Raising a lower bound one operator at a time: one C=O bond of propiolic acid with the three bonds at C3 each 32° out of plane, in a state of higher spin

Propiolic acid (C₃H₂O₂, SMILES C#CC(=O)O, with its heavy atoms numbered from the left), with the three bonds at C3 each 32° out of plane. Bond lengths in Å: C3–O4 1.20. We keep 4 electrons in 4 localized RHF/6-31G orbitals, and freeze the other 32. Filled in the mean field: 1 = σ(C3–O4), 2 = π(C3–O4). Empty: 3 = π*(C3–O4), 4 = σ*(C3–O4).

Let a_p and b_p remove an up and a down electron from orbital p, and E_pq = a_p†a_q + b_p†b_q. Then H = Σ h_pq E_pq + ½ Σ (pq|rs) (E_pq E_rs − δ_qr E_ps) is defined by these rounded integrals, with h_pq = h_qp and (pq|rs) = (qp|rs) = (rs|pq). Any others are set to zero. That can drop small repulsion integrals, apart from their mean field, which we add to h. With that and the rounding, this H is only a model of the active space. Energies are in millihartree.
h11 = −3392, h22 = −2288, h33 = −1922, h44 = −1605, h12 = −18, h13 = −45, h14 = 184, h23 = 199, h24 = 39, h34 = 94
(11|11) = 920, (11|22) = 607, (11|33) = 585, (11|44) = 756, (22|22) = 541, (22|33) = 536, (22|44) = 552, (33|33) = 561, (33|44) = 562, (44|44) = 694
(12|12) = 66, (13|13) = 29, (14|14) = 171, (23|23) = 184, (24|24) = 29, (34|34) = 41
(11|12) = 15, (11|13) = 21, (11|14) = −94, (11|23) = −82, (11|24) = −22, (11|34) = −28, (22|12) = 3, (22|13) = −3, (22|14) = −48, (22|23) = −51, (22|24) = −15, (22|34) = −19, (33|12) = −9, (33|14) = −21, (33|23) = −6, (33|24) = −4, (33|34) = −16, (44|12) = 6, (44|13) = 17, (44|14) = −35, (44|23) = −27, (44|24) = −6, (44|34) = −13
(12|13) = −15, (12|14) = −20, (12|23) = −30, (12|24) = −6, (12|34) = 39, (13|14) = −12, (13|23) = −13, (13|24) = 24, (13|34) = −7, (14|23) = 128, (14|24) = 4, (14|34) = 24, (23|34) = 18, (24|34) = 4

Here we take a higher spin than the mean field has, and keep the same orbitals and geometry.

E₀ is the lowest energy of this finite-basis H for N↑ = 3 up and N↓ = 1 down electrons. Write u_p = a_p†a_p and d_p = b_p†b_p for the occupations. ⟨H⟩ is linear in the moments, the expectation values of normal-ordered products, which make up the reduced density matrices (RDMs). As H is real, we can take the state to be real, so that a product and its adjoint have the same moment. Minimizing ⟨H⟩ over all values of the moments that meet a chosen set of necessary conditions is a semidefinite program, and gives a lower bound (the variational 2-RDM method, or bootstrap).

The N-representability conditions that we impose are:
- Sum rules: ⟨(N↑ − 3)X⟩ = ⟨(N↓ − 1)X⟩ = 0, where X is 1, a_p†a_q or b_p†b_q.
- Box bounds: a product of occupations has a moment between 0 and 1, and any other moment is within ±0.5.
- ⟨A†A⟩ ≥ 0 for each single operator A that is a product of one or two creators or annihilators.
- The square O†O has ⟨O†O⟩ ≥ 0 for every real combination O of the operators in a chosen basis, so that their moment matrix ⟨A†B⟩ is positive semidefinite. It has a block for each way of changing N↑ and N↓: a†a (with b†b and 1), a†b, b†a, aa, ba, bb, a†a†, a†b†, b†b†, a, b, a† and b†. Complete blocks give the P (pair), Q (hole pair) and G (particle–hole) conditions.

This H is small enough to diagonalize, so we do that first. To make a trial state, we take the main kets of the exact lowest state, and optimize and round their amplitudes. This trial state, which we don't normalize, gives an upper bound. In its kets, pq creates the singlet pair a_p†b_q† + a_q†b_p†, pp creates a_p†b_p†, and a lone p creates a_p†.
ψ = 500|11 2 3⟩ − 26|44 2 3⟩ − 22|11 2 4⟩ + 18|22 1 4⟩ + 13|33 1 2⟩ − 8|33 1 4⟩ − 7|22 1 3⟩ − 5|44 1 2⟩ − 4|12 3 4⟩ − 4|14 2 3⟩ + 4|22 3 4⟩ − 3|11 3 4⟩ − 2|23 1 4⟩ + 2|44 1 3⟩
Its energy is U ≈ −7447.262, and its correlation energy, counted from the determinant of its most occupied natural orbitals, is 11.3. The orbitals hold 1.99, 1.00, 1.00 and 0.01 electrons. By the gap we mean U minus the lower bound, and by a gain or loss a rise or fall of the lower bound. We also solve with complete blocks beforehand, and use that bound and E₀ to judge our progress and decide when to stop.

We start with the operators that act only within orbitals {1, 4} or {2, 3}:
Complete blocks: a, b, a†, b†
Block a†a: 1, u1, a1†a4, u2, a2†a3, a3†a2, u3, a4†a1, u4, d1, b1†b4, d2, b2†b3, b3†b2, d3, b4†b1, d4
Block a†b: a1†b1, a1†b4, a2†b2, a2†b3, a3†b2, a3†b3, a4†b1, a4†b4
Block b†a: b1†a1, b1†a4, b2†a2, b2†a3, b3†a2, b3†a3, b4†a1, b4†a4
Block aa: a4a1, a3a2
Block ba: b1a1, b4a1, b2a2, b3a2, b2a3, b3a3, b1a4, b4a4
Block bb: b4b1, b3b2
Block a†a†: a1†a4†, a2†a3†
Block a†b†: a1†b1†, a1†b4†, a2†b2†, a2†b3†, a3†b2†, a3†b3†, a4†b1†, a4†b4†
Block b†b†: b1†b4†, b2†b3†
The bound is then −8276.

At each step we look for single operators or small groups that would rule out the current minimizer, and shortlist them, mainly by cheap estimates that use ψ. We try each candidate by solving again, and keep the one that raises the bound most per operator. Those that we show or work through are picked afterwards: the winner, and a sample that favours large gains and violations. Choices are made before rounding, and ties or very near ties are broken arbitrarily. Gains, losses and computed bounds follow from the rounded gaps, so a very small gain or loss shows as zero. Moments, matrix entries, weights and other diagnostics are each rounded from unrounded values, so they can disagree in the last digits, or show as zero when small. Numbers are computed in floating point unless they are called proved. Proved bounds are rounded outwards, and the windows between them come from the printed numbers, as do percentages. By the minimizer we mean the optimal moments, taken near their analytic centre if they aren't unique.

The dual solution is a certificate: it writes ⟨H⟩ as the bound plus nonnegative terms, such as weighted squares. A term's slack is its value in ψ, so the slacks add up to the gap and show where the bound, or ψ, falls short. In a tight certificate, an operator's square can therefore have a large weight only if the operator nearly annihilates ψ. A certificate's split into squares isn't unique, so squares that we quote in different places can come from different splits. In tables, O combines the new operators, and perhaps some already in the basis, so that its square has a negative average at the minimizer.

Step 1. The gap is 829. We try 52 candidates, and show 10.
Slack in each block or other part of the certificate, leaving out any that rounds to zero: box bounds 826, a†a 1, a†b 1, a† 1.
Terms with most slack, taking at most one from each block: 68(0.5 + ⟨u2a1†a3⟩) has 34; 60(0.5 − ⟨a1†b2†b3a2⟩) has 30.
The off-diagonal moments that lower the minimizer's energy most, relative to ψ, are ⟨d1a3†a4⟩ = 0.5 (−0.04 in ψ; coefficient −56 in ⟨H⟩, counting every term with this moment), ⟨a1†b2†b3a2⟩ = 0.5 (0.00 in ψ; coefficient −60 in ⟨H⟩) and ⟨a1†b3†b2a2⟩ = 0.5 (0.00 in ψ; coefficient −60 in ⟨H⟩).
add | O | ⟨O†O⟩ | in ψ | gain
a2†a1 | a2†a1 − 0.7 b2†b3 − 0.7 d3 | −1.4 | <0.01 | 181
a1†a2 | a1†a2 − 0.7 b2†b3 − 0.7 d3 | −1.4 | <0.01 | 181
a3†a4 | a3†a4 + 0.7 b2†b3 + 0.7 d3 | −1.4 | <0.01 | 159
b1†b3 | b1†b3 − 0.7 a2†a3 − 0.7 b2†b3 | −1.4 | <0.01 | 128
b3†b4 | b3†b4 + 0.7 a2†a3 + 0.7 b3†b2 | −1.4 | <0.01 | 156
b4†b2 | b4†b2 + 0.7 a1†a4 − 0.7 d3 | −1.4 | <0.01 | 59
b1†a3 | b1†a3 + b1†a4 | −1.1 | 0.01 | 139
b2a1 | b2a1 − 0.7 b4a1 − 0.7 b2a3 | −1.4 | <0.01 | 115
a2†b4† | a2†b4† + a4†b1† | −1.0 | <0.01 | 65
a3†b1† | a3†b1† − 0.8 a4†b1† − 0.7 a2†b3† | −1.6 | <0.01 | 139
We keep a2†a1, which moves an electron from σ(C3–O4) to π(C3–O4).

Step 2. The gap is 648. We try 50 candidates, and show 11.
(a) The minimizer has ⟨d3b1†b2⟩ = −0.5 (0.00 in ψ; coefficient 8 in ⟨H⟩), ⟨a2†b2†b1a3⟩ = 0.5 (0.00 in ψ; coefficient −60 in ⟨H⟩), ⟨u3⟩ = 1.00, ⟨d2⟩ = 0.00, ⟨d3⟩ = 0.00, ⟨u2u3⟩ = 0.99, ⟨d1d2⟩ = 0 and ⟨d3a2†a3⟩ = 0.00. For O = b1†b2 − 0.7 a2†a3 + 0.7 d3,
⟨O†O⟩ = [⟨d2⟩ − ⟨d1d2⟩] + 0.49[⟨u3⟩ − ⟨u2u3⟩] + 0.49⟨d3⟩ − 1.4⟨a2†b2†b1a3⟩ + 1.4⟨d3b1†b2⟩ − 0.98⟨d3a2†a3⟩ = 0.00 + 0.00 + 0.00 − 0.70 − 0.70 + 0.00 = −1.40, against less than 0.01 in ψ.
Adding b1†b2 would constrain ⟨a2†b1†b2a3⟩, ⟨a2†b2†b1a3⟩, ⟨a1†b2†b1a4⟩, ⟨a1†b1†b2a4⟩ and 7 more, whose box-bound terms have slack 30 + 30 + 20 + 20 + 56 = 156. It gains 181.
(b) The minimizer has ⟨u1b1†b3⟩ = −0.5 (0.03 in ψ; coefficient 42 in ⟨H⟩), ⟨a1†b4†b3a4⟩ = −0.5 (0.00 in ψ; coefficient 48 in ⟨H⟩), ⟨u1⟩ = 1.00, ⟨u4⟩ = 0.01, ⟨u1d1⟩ = 0.99, ⟨u1d3⟩ = 0.00, ⟨u4d4⟩ = 0.00 and ⟨a1†b4†b1a4⟩ = 0.00. For O = b1†a1 + b4†a4 − 0.7 b3†a1,
⟨O†O⟩ = [⟨u1⟩ − ⟨u1d1⟩] + [⟨u4⟩ − ⟨u4d4⟩] + 0.49[⟨u1⟩ − ⟨u1d3⟩] − 2⟨a1†b4†b1a4⟩ + 1.4⟨u1b1†b3⟩ + 1.4⟨a1†b4†b3a4⟩ = 0.01 + 0.01 + 0.49 + 0.00 − 0.70 − 0.70 = −0.89, against 0.53 in ψ.
Adding b3†a1 would constrain ⟨a1†b4†b3a4⟩, ⟨a1†b2†b3a3⟩, ⟨a1†b1†b3a4⟩, ⟨u1b3†b4⟩ and ⟨u1b1†b3⟩, whose box-bound terms have slack 24 + 13 + 12 + 9 + 6 = 64. It gains 49.
Gains from other candidates: b1†b2, b1†b3 and b3†b1 → 275; b1†b3 → 129; b3†b4 → 157; b4†b3 → 154; a3†b1 → 141; b1†a3 → 139; b4b3 → 54; a1†b2†, a1†b3† and a3†b1† → 288; a3†b1† → 140.
We keep b1†b2, which moves an electron from π(C3–O4) to σ(C3–O4). Since b1†b2 puts an electron into the nearly full σ(C3–O4), it nearly annihilates ψ, and its square averages to only 0.0016 there. The new certificate has b1†b2 in the square of b1†b2 + 0.88 a2†a1 − 0.56 b2†b3 − 0.14 a2†a3 + …, with weight 222, and its cross terms with b1†b2 supply all of the coefficient −60 of ⟨a2†b2†b1a3⟩ in ⟨H⟩.

Step 3. The gap is 467. We try 52 candidates, and show 12.
Slack by part: box bounds 461, a†a 3, a†b 1, a† 2.
Terms with most slack: 48(0.5 + ⟨a3†b4†b1a4⟩) has 24; 48(0.5 + ⟨a1†b4†b3a4⟩) has 24.
(a) The minimizer has ⟨u4b3†b4⟩ = −0.5 (0.00 in ψ; coefficient −26 in ⟨H⟩), ⟨d2b3†b4⟩ = 0.5 (0.00 in ψ; coefficient −38 in ⟨H⟩), ⟨u4⟩ = 0.01, ⟨d2⟩ = 0.01, ⟨d4⟩ = 0.00, ⟨u4d2⟩ = 0.01 and ⟨d3d4⟩ = 0. For O = b3†b4 + 0.7 u4 − 0.7 d2,
⟨O†O⟩ = [⟨d4⟩ − ⟨d3d4⟩] + 0.49⟨u4⟩ + 0.49⟨d2⟩ + 1.4⟨u4b3†b4⟩ − 1.4⟨d2b3†b4⟩ − 0.98⟨u4d2⟩ = 0.00 + 0.00 + 0.00 − 0.70 − 0.70 − 0.01 = −1.41, against 0.01 in ψ.
Adding b3†b4 would constrain ⟨a1†b4†b3a4⟩, ⟨a1†b3†b4a4⟩, ⟨a2†b3†b4a3⟩, ⟨a2†b4†b3a3⟩ and 5 more, whose box-bound terms have slack 24 + 24 + 18 + 18 + 21 = 105. It gains 104.
(b) The minimizer has ⟨d3a3†a4⟩ = −0.5 (0.00 in ψ; coefficient −32 in ⟨H⟩), ⟨a3†b3†b2a4⟩ = −0.5 (0.00 in ψ; coefficient 36 in ⟨H⟩), ⟨d3⟩ = 0.00, ⟨u3u4⟩ = 0.00 and ⟨d2d3⟩ = 0. For O = a3†a4 + 0.7 b2†b3 + 0.7 d3,
⟨O†O⟩ = [⟨u4⟩ − ⟨u3u4⟩] + 0.49[⟨d3⟩ − ⟨d2d3⟩] + 0.49⟨d3⟩ + 1.4⟨a3†b3†b2a4⟩ + 1.4⟨d3a3†a4⟩ = 0.01 + 0.00 + 0.00 − 0.70 − 0.70 = −1.39, against less than 0.01 in ψ.
Adding a3†a4 would constrain ⟨a3†b4†b1a4⟩, ⟨a3†b1†b4a4⟩, ⟨a3†b2†b3a4⟩, ⟨a3†b3†b2a4⟩ and 4 more, whose box-bound terms have slack 24 + 24 + 18 + 18 + 22 = 106. It gains 106.
Gains from other candidates: b3†b4, b4†b2 and b4†b3 → 140; b4†b2 → 38; b4†b3 → 105; a1†b2 → 54; a1†b3 → 97; a3†b1 → 98; b1†a3 → 97; b4†a3 → 37; a2†b1† → 52; a3†b1† → 96.
We keep a3†a4, which moves an electron from σ*(C3–O4) to π*(C3–O4). To see why a3†a4 and the constant go together, note that a3†a4|11 2 4⟩ = |11 2 3⟩. These kets have amplitudes −22 and 500 in ψ, so they cancel in a3†a4 + 0.044. Its square averages to 0.0014 in ψ, against 0.0033 for a3†a4 alone. The new certificate has a3†a4 in the square of a3†a4 − 0.28 b1†b2 − 0.1 u4 + 0.05 b1†b4 + 0.09 + …, with weight 446, and its cross terms with a3†a4 supply all of the coefficient 48 of ⟨a3†b4†b1a4⟩ in ⟨H⟩.

Step 4. The gap is 361. We try 50 candidates, and show 9.
(a) The minimizer has ⟨d2a2†a4⟩ = 0.5 (0.00 in ψ; coefficient −30 in ⟨H⟩) and ⟨a1†b4†b2a4⟩ = −0.5 (0.00 in ψ; coefficient 8 in ⟨H⟩). For A = a1†b4†, B = a2†b2† and C = a4†b2†,
⟨A†A⟩ = 1 − ⟨u1⟩ − ⟨d4⟩ + ⟨u1d4⟩ = 0.00
⟨A†B⟩ = ⟨a1†b4†b2a2⟩ = 0, ⟨B†B⟩ = 1 − ⟨u2⟩ − ⟨d2⟩ + ⟨u2d2⟩ = 0.00
⟨A†C⟩ = ⟨a1†b4†b2a4⟩ = −0.5, ⟨B†C⟩ = −⟨a2†a4⟩ + ⟨d2a2†a4⟩ = 0.5, ⟨C†C⟩ = 1 − ⟨u4⟩ − ⟨d2⟩ + ⟨u4d2⟩ = 0.99
So O = A − B + 0.7C has ⟨O†O⟩ = −0.91, against 0.49 in ψ.
Adding a4†b2† would constrain ⟨u4b2†b4⟩, ⟨a1†b4†b2a4⟩ and ⟨d2a2†a4⟩, whose box-bound terms have slack 9 + 4 + 2 = 15. It gains 14.
(b) The minimizer has ⟨u4b3†b4⟩ = −0.5 (0.00 in ψ; coefficient −26 in ⟨H⟩), ⟨d2b3†b4⟩ = 0.5 (0.00 in ψ; coefficient −38 in ⟨H⟩), ⟨u4⟩ = 0.01, ⟨d2⟩ = 0.01, ⟨d3⟩ = 0.00, ⟨u4d2⟩ = 0.01 and ⟨d3d4⟩ = 0. For O = b4†b3 + 0.7 u4 − 0.7 d2,
⟨O†O⟩ = [⟨d3⟩ − ⟨d3d4⟩] + 0.49⟨u4⟩ + 0.49⟨d2⟩ + 1.4⟨u4b3†b4⟩ − 1.4⟨d2b3†b4⟩ − 0.98⟨u4d2⟩ = 0.00 + 0.00 + 0.00 − 0.70 − 0.70 − 0.01 = −1.41, against less than 0.01 in ψ.
Adding b4†b3 would constrain ⟨a1†b4†b3a4⟩, ⟨a1†b3†b4a4⟩, ⟨a2†b3†b4a3⟩, ⟨a2†b4†b3a3⟩ and 5 more, whose box-bound terms have slack 24 + 24 + 18 + 18 + 21 = 105. It gains 105.
(c) The minimizer has ⟨a2†b3†b1a3⟩ = 0.5 (0.00 in ψ; coefficient −26 in ⟨H⟩), ⟨u3⟩ = 0.99, ⟨u2u3⟩ = 0.99 and ⟨d1d3⟩ = 0. For O = a2†a3 − b1†b3,
⟨O†O⟩ = [⟨u3⟩ − ⟨u2u3⟩] + [⟨d3⟩ − ⟨d1d3⟩] − 2⟨a2†b3†b1a3⟩ = 0.00 + 0.00 − 1.00 = −1.00, against less than 0.01 in ψ.
Adding b1†b3 would constrain ⟨u2b1†b3⟩, ⟨u3b1†b3⟩, ⟨a2†b1†b3a3⟩, ⟨a2†b3†b1a3⟩ and 5 more, whose box-bound terms have slack 17 + 14 + 13 + 13 + 34 = 91. It gains 93.
Gains from other candidates: a3†a1 → 92; b3†b1 → 81; b3†b4 → 104; a1†b3 → 97; b3a1 → 93; a1†b3† → 95.
We keep b4†b3, which moves an electron from π*(C3–O4) to σ*(C3–O4).

Step 5. The gap is 256.3. We try 47 candidates.
Off the diagonal, the energy is lowered most by ⟨u1b1†b3⟩ = −0.5 (0.03 in ψ; coefficient 42 in ⟨H⟩), ⟨u1b2†b4⟩ = 0.5 (0.00 in ψ; coefficient −44 in ⟨H⟩) and ⟨d1a2†a4⟩ = 0.5 (0.01 in ψ; coefficient −44 in ⟨H⟩).
As a check, we then solve for each operator not yet in block a†a, with these gains: a1†a2 → 0.2; a1†a3 → 91.0; a2†a4 → 34.8; a3†a1 → 91.9; a4†a2 → 32.1; a4†a3 → 3.8; b1†b3 → 90.6; b2†b1 → 3.9; b2†b4 → 35.0; b3†b1 → 79.5; b3†b4 → 0.3; b4†b2 → 34.8.
And for each not yet in block a†b: a1†b2 → 55.0; a1†b3 → 62.1; a2†b1 → 52.8; a2†b4 → 21.8; a3†b1 → 64.6; a3†b4 → 40.5; a4†b2 → 21.9; a4†b3 → 39.2.
And for each not yet in block b†a: b1†a2 → 47.6; b1†a3 → 60.2; b2†a1 → 3.9; b2†a4 → 21.7; b3†a1 → 26.4; b3†a4 → 35.9; b4†a2 → 11.3; b4†a3 → 11.2.
And for each not yet in block ba: b2a1 → 52.6; b3a1 → 61.5; b1a2 → 51.3; b4a2 → 21.6; b1a3 → 45.9; b4a3 → 39.6; b2a4 → 21.8; b3a4 → 37.0.
And for each not yet in block a†b†: a1†b2† → 52.6; a1†b3† → 62.1; a2†b1† → 52.4; a2†b4† → 21.7; a3†b1† → 62.6; a3†b4† → 39.8; a4†b2† → 14.7; a4†b3† → 38.2.
The best of these is also the best of our candidates. We keep a3†a1, which moves an electron from σ(C3–O4) to π*(C3–O4). Note that a3†a1|11 2 4⟩ = −a4†a1|11 2 3⟩. These kets have amplitudes −22 and 500 in ψ, so they cancel in a3†a1 − 0.044 a4†a1. Its square averages to 0.0014 in ψ, against 0.0033 for a3†a1 alone. The new certificate has a3†a1 in the square of a3†a1 − 0.8 a3†a4 + 0.77 b1†b2 + 0.11 d1 + …, with weight 200, and its cross terms with a3†a1 supply all of the coefficient 42 of ⟨d1a1†a3⟩ in ⟨H⟩.

Step 6. The gap is 164.4. We try 46 candidates, and show 12.
Terms with most slack: 38(0.5 − ⟨u2b1†b3⟩) has 18; 32(0.5 − ⟨u3b1†b3⟩) has 15.
(a) The minimizer has ⟨a1†b4†b2a4⟩ = −0.5 (0.00 in ψ; coefficient 8 in ⟨H⟩), ⟨u1⟩ = 1.00, ⟨u4⟩ = 0.01, ⟨u1d2⟩ = 0.01 and ⟨u4d4⟩ = 0.00. For O = b4†a4 − 0.4 b2†a1,
⟨O†O⟩ = [⟨u4⟩ − ⟨u4d4⟩] + 0.16[⟨u1⟩ − ⟨u1d2⟩] + 0.8⟨a1†b4†b2a4⟩ = 0.01 + 0.16 − 0.40 = −0.23, against 0.16 in ψ.
Adding b2†a1 would constrain ⟨u1b2†b4⟩ and ⟨a1†b4†b2a4⟩, whose box-bound terms have slack 7 + 4 = 11. It gains 3.8.
(b) The minimizer has ⟨u1b1†b3⟩ = −0.5 (0.03 in ψ; coefficient 42 in ⟨H⟩), ⟨u2b1†b3⟩ = 0.5 (0.03 in ψ; coefficient −6 in ⟨H⟩), ⟨u2⟩ = 1.00, ⟨d3⟩ = 0.00, ⟨u1u2⟩ = 1.00 and ⟨d1d3⟩ = 0. For O = b1†b3 + 0.7 u1 − 0.7 u2,
⟨O†O⟩ = [⟨d3⟩ − ⟨d1d3⟩] + 0.49⟨u1⟩ + 0.49⟨u2⟩ + 1.4⟨u1b1†b3⟩ − 1.4⟨u2b1†b3⟩ − 0.98⟨u1u2⟩ = 0.00 + 0.49 + 0.49 − 0.70 − 0.70 − 0.98 = −1.40, against less than 0.01 in ψ.
Adding b1†b3 would constrain ⟨u2b1†b3⟩, ⟨u3b1†b3⟩, ⟨a2†b1†b3a3⟩, ⟨a2†b3†b1a3⟩ and 4 more, whose box-bound terms have slack 18 + 15 + 13 + 13 + 30 = 89. It gains 90.4.
(c) The minimizer has ⟨d1⟩ = 0.99, ⟨u2d1⟩ = 0.99, ⟨u2d3⟩ = 0.00 and ⟨b1†b3⟩ = 0. For O = a2†b1† − a2†b3†,
⟨O†O⟩ = [1 − ⟨u2⟩ − ⟨d1⟩ + ⟨u2d1⟩] + [1 − ⟨u2⟩ − ⟨d3⟩ + ⟨u2d3⟩] − 2[⟨u2b1†b3⟩ − ⟨b1†b3⟩] = 0.00 + 0.00 − 1.00 = −1.00, against less than 0.01 in ψ.
Adding a2†b1† would constrain ⟨u2b1†b3⟩, ⟨a2†b1†b3a3⟩, ⟨d1a2†a4⟩ and ⟨a2†b1†b4a4⟩, whose box-bound terms have slack 18 + 13 + 9 + 4 = 44. It gains 52.4.
Gains from other candidates: a2†a4 → 34.8; a4†a2 → 32.0; b3†b1 → 79.5; a2†b1 → 52.7; a2†b4 → 21.9; b1†a2 → 47.8; a1†b3† → 32.3; a4†b2† → 13.6; a4†b3† → 38.0.
We keep b1†b3, which moves an electron from π*(C3–O4) to σ(C3–O4). Since b1†b3 puts an electron into the nearly full σ(C3–O4), it nearly annihilates ψ, and its square averages to only 0.0009 there. The new certificate has b1†b3 in the square of b1†b3 − 0.97 a3†a4 + 0.63 b1†b2 + 0.32 a3†a1 + …, with weight 153.

Step 7. The gap is 74.0. We try 48 candidates, and show 10.
Terms with most slack: 22(0.5 + ⟨u3b2†b4⟩) has 11; 22(0.5 − ⟨d1a2†a4⟩) has 11.
Off the diagonal, the energy is lowered most by ⟨u1b2†b4⟩ = 0.5 (0.00 in ψ; coefficient −44 in ⟨H⟩), ⟨d1a2†a4⟩ = 0.5 (0.01 in ψ; coefficient −44 in ⟨H⟩), ⟨d2a2†a4⟩ = 0.5 (0.00 in ψ; coefficient −30 in ⟨H⟩) and ⟨u2b2†b4⟩ = 0.49 (0.00 in ψ; coefficient −30 in ⟨H⟩).
add | O | ⟨O†O⟩ | in ψ | gain
a2†a4 | a2†a4 + d3 | −1.0 | <0.01 | 34.7
a4†a2 | b1†b4 + d3 + 0.7 a4†a2 | −0.91 | 0.48 | 32.2
b2†b4 | a1†a4 + b2†b4 | −1.0 | 0.01 | 35.4
b4†b2 | a1†a4 + b4†b2 | −1.0 | <0.01 | 35.0
a2†b4 | a2†b4 − a4†b4 | −1.0 | <0.01 | 21.9
a4†b2 | a2†b2 + a4†b2 | −1.0 | <0.01 | 21.9
b1†a2 | b1†a2 − b4†a4 | −1.0 | 0.01 | 19.7
b2a4 | b4a1 + b2a4 | −1.0 | <0.01 | 21.9
b3a4 | b3a2 + b3a4 | −1.0 | <0.01 | 11.2
a4†b3† | a2†b3† + 0.4 a4†b3† | −0.24 | 0.15 | 10.9
We keep b2†b4, which moves an electron from σ*(C3–O4) to π(C3–O4).

Step 8. The gap is 38.6. We try 46 candidates.
Slack by part: box bounds 34.9, a†a 2.8, a†b 0.7, ba 0.1, a†b† 0.1.
Off the diagonal, the energy is lowered most by ⟨d1a2†a4⟩ = 0.5 (0.01 in ψ; coefficient −44 in ⟨H⟩), ⟨d2a2†a4⟩ = 0.5 (0.00 in ψ; coefficient −30 in ⟨H⟩) and ⟨a2†b4†b1a4⟩ = −0.5 (0.00 in ψ; coefficient 8 in ⟨H⟩).
As a check, we then solve for each operator not yet in block a†a, with these gains: a1†a2 → 0.7; a1†a3 → 0.4; a2†a4 → 34.8; a4†a2 → 32.2; a4†a3 → 2.4; b2†b1 → 2.2; b3†b1 → 0.3; b3†b4 → 0.6; b4†b2 → 1.0.
And for each not yet in block a†b: a1†b2 → 1.2; a1†b3 → 0.5; a2†b1 → 20.1; a2†b4 → 13.2; a3†b1 → 0.9; a3†b4 → 1.4; a4†b2 → 9.9; a4†b3 → 11.3.
And for each not yet in block b†a: b1†a2 → 19.8; b1†a3 → 0.0; b2†a1 → 0.4; b2†a4 → 8.1; b3†a1 → 0.0; b3†a4 → 9.4; b4†a2 → 11.3; b4†a3 → 0.6.
And for each not yet in block ba: b2a1 → 0.9; b3a1 → 0.1; b1a2 → 19.0; b4a2 → 13.0; b1a3 → 1.5; b4a3 → 0.2; b2a4 → 9.0; b3a4 → 11.3.
And for each not yet in block bb: b2b1 → 0.1; b3b1 → 0.4; b4b2 → 0.4; b4b3 → 0.1.
And for each not yet in block a†b†: a1†b2† → 0.3; a1†b3† → 0.2; a2†b1† → 20.0; a2†b4† → 12.9; a3†b1† → 0.3; a3†b4† → 0.1; a4†b2† → 9.7; a4†b3† → 11.0.
The best of these is also the best of our candidates. We keep a2†a4, which moves an electron from σ*(C3–O4) to π(C3–O4). The new certificate has a2†a4 in the square of a2†a1 − 0.82 a1†a4 − 0.57 a2†a4 − 1.12 + …, with weight 82.

If a square averages to −v at the minimizer, forcing it up to zero should raise the bound by about kv²/2, where k is its stiffness. A new operator often gains more than that, since it allows other squares too. One extra solve gives the stiffness of every square: 1/k = gᵀ(∇²Φ)⁻¹g, where g is the gradient of that average with respect to the independent moments, and Φ = −μ Σ log det is the interior-point solver's barrier, summed over the blocks and scalar inequalities, at the central path's point with μ = gap/200. These estimates can be a poor guide, so we leave them out at steps where box bounds account for much of the gap.

Step 9. The gap is 3.76. We try 45 candidates, and show 14.
Slack by part: single operators 0.01, a†a 2.80, a†b 0.74, ba 0.07, a†b† 0.14.
(a) The minimizer has ⟨a1†b1†b2a4⟩ = 0.05 (0.01 in ψ; coefficient −40 in ⟨H⟩) and ⟨a3†b1†b2a4⟩ = −0.070 (−0.036 in ψ; coefficient 78 in ⟨H⟩). For A = a3†b1†, B = a3†b2†, C = a1†b1† and D = a4†b2†,
⟨A†A⟩ = 1 − ⟨u3⟩ − ⟨d1⟩ + ⟨u3d1⟩ = 0.005
⟨A†B⟩ = −⟨b1†b2⟩ + ⟨u3b1†b2⟩ = −0.0001, ⟨B†B⟩ = 1 − ⟨u3⟩ − ⟨d2⟩ + ⟨u3d2⟩ = 0.002
⟨A†C⟩ = −⟨a1†a3⟩ + ⟨d1a1†a3⟩ = 0.0007, ⟨B†C⟩ = ⟨a1†b1†b2a3⟩ = 0.0004, ⟨C†C⟩ = 1 − ⟨u1⟩ − ⟨d1⟩ + ⟨u1d1⟩ = 0.002
⟨A†D⟩ = ⟨a3†b1†b2a4⟩ = −0.070, ⟨B†D⟩ = −⟨a3†a4⟩ + ⟨d2a3†a4⟩ = 0.052, ⟨C†D⟩ = ⟨a1†b1†b2a4⟩ = 0.047, ⟨D†D⟩ = 1 − ⟨u4⟩ − ⟨d2⟩ + ⟨u4d2⟩ = 0.99
So O = A − B − 0.9C + 0.2D has ⟨O†O⟩ = −0.018, against 0.014 in ψ.
Adding a3†b1† and a4†b2† would give the enlarged matrix the lowest eigenvalue −0.0080, whose eigenvector's square has stiffness 9900, which suggests a gain of 0.32. They gain 1.65, and separately they gain 0.25 and 0.89.
(b) The minimizer has ⟨a3†b1†b4a4⟩ = −0.05 (−0.01 in ψ; coefficient 48 in ⟨H⟩) and ⟨a3†b1†b2a4⟩ = −0.070 (−0.036 in ψ; coefficient 78 in ⟨H⟩). For A = b1†b2, B = b1†b4 and C = a4†a3,
⟨A†A⟩ = ⟨d2⟩ − ⟨d1d2⟩ = 0.005
⟨A†B⟩ = ⟨b2†b4⟩ − ⟨d1b2†b4⟩ = −0.0023, ⟨B†B⟩ = ⟨d4⟩ − ⟨d1d4⟩ = 0.003
⟨A†C⟩ = ⟨a3†b1†b2a4⟩ = −0.070, ⟨B†C⟩ = ⟨a3†b1†b4a4⟩ = −0.053, ⟨C†C⟩ = ⟨u3⟩ − ⟨u3u4⟩ = 0.99
So O = A + B + 0.1C has ⟨O†O⟩ = −0.011, against 0.0049 in ψ.
Adding a4†a3 would give eigenvalue −0.010 and stiffness 26000, so we expect 1.3. It gains 2.41.
Gains from other candidates: a1†a2 → 0.63; a1†a3 → 0.31; b2†b1 → 2.05; a4†b2 → 0.83; a4†b3 → 0.39; b2a1 → 0.75; b1a3 → 1.56; b2a4 → 0.14; a1†a3† → 0.03; a1†b2† → 0.22; a3†b1† → 0.25; a4†b2† → 0.89.
We keep a4†a3, which moves an electron from π*(C3–O4) to σ*(C3–O4). Note that b1†b2|22 1 4⟩ = −a4†a3|11 2 3⟩. These kets have amplitudes 18 and 500 in ψ, so they cancel in b1†b2 + 0.036 a4†a3. Its square averages to 0.00028 in ψ, against 0.0016 for b1†b2 alone.

Step 10. The gap is 1.352. We try 48 candidates.
Terms with most slack: the square of b1†b3 − 0.55 b1†b4 − 0.52 b4†b3 + 0.38 b1†b2 + … with weight 306 has 0.32; the square of a2†b3 − 0.27 a3†b3 + 0.22 a3†b2 − 0.05 a2†b2 + … with weight 667 has 0.27.
Off the diagonal, the energy is lowered most by ⟨a2†b1†b3a4⟩ = −0.034 (−0.016 in ψ; coefficient 48 in ⟨H⟩), ⟨a3†b1†b2a4⟩ = −0.044 (−0.036 in ψ; coefficient 78 in ⟨H⟩), ⟨a1†b1†b2a4⟩ = 0.024 (0.008 in ψ; coefficient −40 in ⟨H⟩) and ⟨b1†b3⟩ = 0.031 (0.026 in ψ; coefficient −90 in ⟨H⟩).
As a check, we then solve for each operator not yet in block a†a, with these gains: a1†a2 → 0.358; a1†a3 → 0.084; a4†a2 → 0.522; b2†b1 → 0.578; b3†b1 → 0.467; b3†b4 → 0.228; b4†b2 → 0.244.
And for each not yet in block a†b: a1†b2 → 0.252; a1†b3 → 0.109; a2†b1 → 0.129; a2†b4 → 0.148; a3†b1 → 0.426; a3†b4 → 0.114; a4†b2 → 0.240; a4†b3 → 0.323.
And for each not yet in block ba: b2a1 → 0.188; b3a1 → 0.022; b1a2 → 0.247; b4a2 → 0.024; b1a3 → 0.262; b4a3 → 0.002; b2a4 → 0.103; b3a4 → 0.048.
And for each not yet in block bb: b2b1 → 0.041; b3b1 → 0.071; b4b2 → 0.071; b4b3 → 0.041.
And for each not yet in block a†a†: a1†a2† → 0.027; a1†a3† → 0.005; a2†a4† → 0.005; a3†a4† → 0.027.
And for each not yet in block a†b†: a1†b2† → 0.041; a1†b3† → 0.010; a2†b1† → 0.069; a2†b4† → 0.007; a3†b1† → 0.121; a3†b4† → 0.015; a4†b2† → 0.204; a4†b3† → 0.295.
The best of these is also the best of our candidates. We keep b2†b1, which moves an electron from σ(C3–O4) to π(C3–O4).

Step 11. The gap is 0.774. We try 44 candidates, and show 9.
Terms with most slack: the square of b1†b4 − 0.84 b1†b3 + 0.62 b4†b3 + 0.46 a3†a4 + … with weight 297 has 0.26; the square of a2†b3 − 0.47 a3†b3 + 0.38 a3†b2 + 0.09 a2†b2 + … with weight 546 has 0.13.
(a) The minimizer has ⟨a2†b1†b3a4⟩ = −0.030 (−0.016 in ψ; coefficient 48 in ⟨H⟩) and ⟨a1†b1†b3a4⟩ = 0.018 (0.000 in ψ; coefficient −24 in ⟨H⟩). For A = a2†a4, B = d3, C = a1†a4 and D = b3†b1,
⟨A†A⟩ = ⟨u4⟩ − ⟨u2u4⟩ = 0.0009
⟨A†B⟩ = ⟨d3a2†a4⟩ = 0.00004, ⟨B†B⟩ = ⟨d3⟩ = 0.0013
⟨A†C⟩ = −⟨u4a1†a2⟩ = 0.0004, ⟨B†C⟩ = ⟨d3a1†a4⟩ = 0.0000, ⟨C†C⟩ = ⟨u4⟩ − ⟨u1u4⟩ = 0.0031
⟨A†D⟩ = ⟨a2†b1†b3a4⟩ = −0.0298, ⟨B†D⟩ = ⟨b1†b3⟩ = 0.027, ⟨C†D⟩ = ⟨a1†b1†b3a4⟩ = 0.018, ⟨D†D⟩ = ⟨d1⟩ − ⟨d1d3⟩ = 0.99
So O = A − 0.7B − 0.4C + 0.06D has ⟨O†O⟩ = −0.0015, against 0.0013 in ψ.
Adding b3†b1 would give eigenvalue −0.0019 and stiffness 58000, so we expect 0.10. It gains 0.431.
(b) The minimizer has ⟨a2†b2†b3a3⟩ = −0.00117 (−0.0006 in ψ; coefficient 368 in ⟨H⟩), ⟨u2d2⟩ = 0.00195, ⟨u3d1⟩ = 0.99, ⟨u3d3⟩ = 0.00127, ⟨u3b1†b3⟩ = 0.0274 and ⟨a2†b2†b1a3⟩ = 0.0003. For O = b3a3 + 0.6 b2a2 − 0.03 b1a3,
⟨O†O⟩ = ⟨u3d3⟩ + 0.36⟨u2d2⟩ + 0.0009⟨u3d1⟩ + 1.2⟨a2†b2†b3a3⟩ − 0.06⟨u3b1†b3⟩ − 0.036⟨a2†b2†b1a3⟩ = 0.001270 + 0.000702 + 0.000891 − 0.001404 − 0.001644 − 0.000011 = −0.000196, against 0.00014 in ψ.
Adding b1a3 would give eigenvalue −0.00045 and stiffness 680000, so we expect 0.069. It gains 0.077.
Gains from other candidates: a4†a2 → 0.358; b4†b2 → 0.086; a3†b1 → 0.228; a3†b4 → 0.063; a4†b2 → 0.064; a4†b2† → 0.008; a4†b3† → 0.231.
We keep b3†b1, which moves an electron from σ(C3–O4) to π*(C3–O4).

Step 12. The gap is 0.343. We try 37 candidates, and show 9.
Slack by part: single operators 0.002, a†a 0.294, a†b 0.028, ba 0.016, a†b† 0.003.
Terms with most slack: the square of b1†b4 + 0.56 b4†b3 + 0.3 b1†b2 − 0.32 + … with weight 616 has 0.10; the square of a2†b3 − 0.18 a3†b3 + 0.16 a2†b2 + 0.05 a3†b2 + … with weight 735 has 0.029.
(a) The minimizer has ⟨a1†b2†b4a4⟩ = −0.005 (−0.001 in ψ; coefficient 8 in ⟨H⟩). For A = a4†b2 and B = a1†b4,
⟨A†A⟩ = ⟨d2⟩ − ⟨u4d2⟩ = 0.0002
⟨A†B⟩ = −⟨a1†b2†b4a4⟩ = 0.0055, ⟨B†B⟩ = ⟨d4⟩ − ⟨u1d4⟩ = 0.003
So O = A − 0.8B has ⟨O†O⟩ = −0.0067, against 0.00076 in ψ.
Adding a4†b2 would give eigenvalue −0.0047 and stiffness 1400, so we expect 0.015. It gains 0.021.
(b) The minimizer has ⟨a2†b1†b3a3⟩ = 0.0003 (−0.0007 in ψ; coefficient −26 in ⟨H⟩) and ⟨a2†b1†b3a4⟩ = −0.021 (−0.016 in ψ; coefficient 48 in ⟨H⟩). For A = b1†b3, B = a3†a2, C = a4†a2 and D = u3,
⟨A†A⟩ = ⟨d3⟩ − ⟨d1d3⟩ = 0.00105
⟨A†B⟩ = ⟨a2†b1†b3a3⟩ = 0.00031, ⟨B†B⟩ = ⟨u2⟩ − ⟨u2u3⟩ = 0.0036
⟨A†C⟩ = ⟨a2†b1†b3a4⟩ = −0.0215, ⟨B†C⟩ = −⟨u2a3†a4⟩ = 0.045, ⟨C†C⟩ = ⟨u2⟩ − ⟨u2u4⟩ = 0.99
⟨A†D⟩ = ⟨u3b1†b3⟩ = 0.026, ⟨B†D⟩ = ⟨a2†a3⟩ = 0.000, ⟨C†D⟩ = ⟨u3a2†a4⟩ = 0.01, ⟨D†D⟩ = ⟨u3⟩ = 1.00
So O = A − 0.5B + 0.05C − 0.03D has ⟨O†O⟩ = −0.0010, against 0.00052 in ψ.
Adding a4†a2 would give eigenvalue −0.0012 and stiffness 85000, so we expect 0.061. It gains 0.115.
(c) The minimizer has ⟨a1†b4†b3a4⟩ = −0.0039 (0.000 in ψ; coefficient 48 in ⟨H⟩), ⟨u1d4⟩ = 0.000 and ⟨u4d3⟩ = 0.000. For O = b4a1 + b3a4,
⟨O†O⟩ = ⟨u1d4⟩ + ⟨u4d3⟩ + 2⟨a1†b4†b3a4⟩ = 0.0000 + 0.0000 − 0.0078 = −0.0078, against 0.00045 in ψ.
Adding b3a4 would give eigenvalue −0.0036 and stiffness 11000, so we expect 0.071. It gains 0.077.
Gains from other candidates: b3†b4 → 0.105; a1†b3 → 0.081; a3†b4 → 0.073; b1a3 → 0.040; a2†b4† → 0.006; a4†b3† → 0.027.
We keep a4†a2, which moves an electron from π(C3–O4) to σ*(C3–O4). Note that a3†a2|11 2 4⟩ = −a4†a2|11 2 3⟩. These kets have amplitudes −22 and 500 in ψ, so they cancel in a3†a2 − 0.044 a4†a2. Its square averages to 0.0014 in ψ, against 0.0033 for a3†a2 alone.

With 12 operators added, the bound is −7447.490 and the gap is 0.228. We stop here, because little is left to gain in this way.

To judge what completing one block would gain, we can add up kv²/2 over the negative eigenvectors that it would have at the last minimizer:
block | lowest eigenvalue | Σ kv²/2 | gain
a†a | −0.0041 | 0.082 | 0.181
a†b | −0.0042 | 0.16 | 0.200
b†a | 0 | 0 | 0.000
aa | 0.0019 | 0 | 0.000
ba | −0.0031 | 0.075 | 0.143
bb | −0.00020 | 0.009 | 0.028
a†a† | −0.00026 | 0.012 | 0.020
a†b† | −0.0041 | 0.065 | 0.151
b†b† | 0.0019 | 0 | 0.000
Completing every block, which gives all of P, Q and G, would leave a gap of 0.028. Adding the T1 and T2 conditions as well, ⟨O†O + OO†⟩ ≥ 0 for every cubic O, would leave 0.028.

Call an orbital full if it holds over 1.5 electrons in ψ, empty if under 0.5, and otherwise half-full. This is what the bound loses when a whole class of operators is taken out of the basis, leaving aside the constant and any linear operators:
takes electrons from | puts them into | operators | loss
full | full | 4 | 6.02
empty | full | 4 | 212.6
full | half-full | 4 | 219.1
half-full | half-full | 16 | 1054
empty | half-full | 3 | 60.5
full | empty | 4 | 64.3
half-full | empty | 3 | 102.9
empty | empty | 4 | 1.358
half-full | full | 2 | 30.4
empty, full | – | 4 | 0.021
half-full, half-full | – | 6 | 0.544
full, full | – | 1 | 0.090
empty, empty | – | 1 | 0.512
– | empty, full | 4 | 0.194
– | half-full, half-full | 6 | 0.386
– | full, full | 1 | 0.021
– | empty, empty | 1 | 0.021

A cheaper search takes the candidate with the highest score per operator at each step, without trying the others. Let −v be the lowest eigenvalue that the candidate's block would have at the minimizer, and s the average in ψ of that eigenvector's square. From the same start, each score picks up to 12 operators, and stops sooner if it finds no candidate that fits. These are its picks, and the gap after each:
By the violation v: b3†b4 → 673; a1†a2 → 492; b1†b2 → 364; a3†a4 → 258.0; b1†b3 → 166.8; a1†a3 → 76.0; a2†a4 → 40.6; b2†b4 → 5.49; a4†b3 → 4.78; a2†b1 → 4.08; a4†a3 → 1.562; a3†b1 → 0.962.
By the relative violation v/(v + s): b2b1 → 775; b3b1 → 770; b4b2 → 770; b4b3 → 770; a1†a2† → 716; a1†a3† → 712; a2†a4† → 711; a3†a4† → 711; a3†b1† → 572; a3†b1 → 488; a4†b3 → 417; a3†b4 → 361.
By their product v²/(v + s): b3†b4 → 673; a3†a4 → 514; b1†b2 → 386; a2†a1 → 257.0; b1†b3 → 166.2; a3†a1 → 74.6; a2†a4 → 39.5; b2†b4 → 3.90; a4†b2 → 3.27; a4†b3 → 2.188; a3†b4 → 1.090; a2†b4 → 0.711.
The search above left 0.228 after 12 operators.

The sum-of-squares certificate for the conditions that we chose, rounded to rational numbers and verified in exact arithmetic, proves E₀ ≥ −7447.490. These are some of its main squares:
weight | operator | slack
1388 | a1†a4 − 0.27 a2†a1 + 0.17 b1†b4 − 0.16 a3†a1 + … | 0.070
1271 | b1†b4 + 0.36 b4†b3 + 0.11 b2†b3 + 0.09 a3†a2 + … | 0.061
465 | b1†b2 + 0.19 b1†b3 + 0.15 b4†b3 + 0.15 d4 + … | 0.011
411 | a3†a4 − 0.13 u4 + 0.1 a2†a1 + 0.17 + … | 0.004
287 | a1†b1† + 0.2 a4†b1† − 0.19 a1†b4† + 0.11 a2†b2† + … | 0.004
269 | b2†b3 + 0.65 d1 + 0.62 u4 − 1.14 + … | 0.013
Note that d1|11 2 3⟩ = |11 2 3⟩. So this ket of ψ is annihilated by d1 − 1. Its square averages to 0.005 in ψ, against 1.0 for d1 alone.

With the trial state, we have proved −7447.490 ≤ E₀ ≤ −7447.261, a window of 0.229, or 2.0% of ψ's correlation energy. Our earlier diagonalization gave E₀ ≈ −7447.289, so the lower bound is off by 0.201 and the upper by 0.028.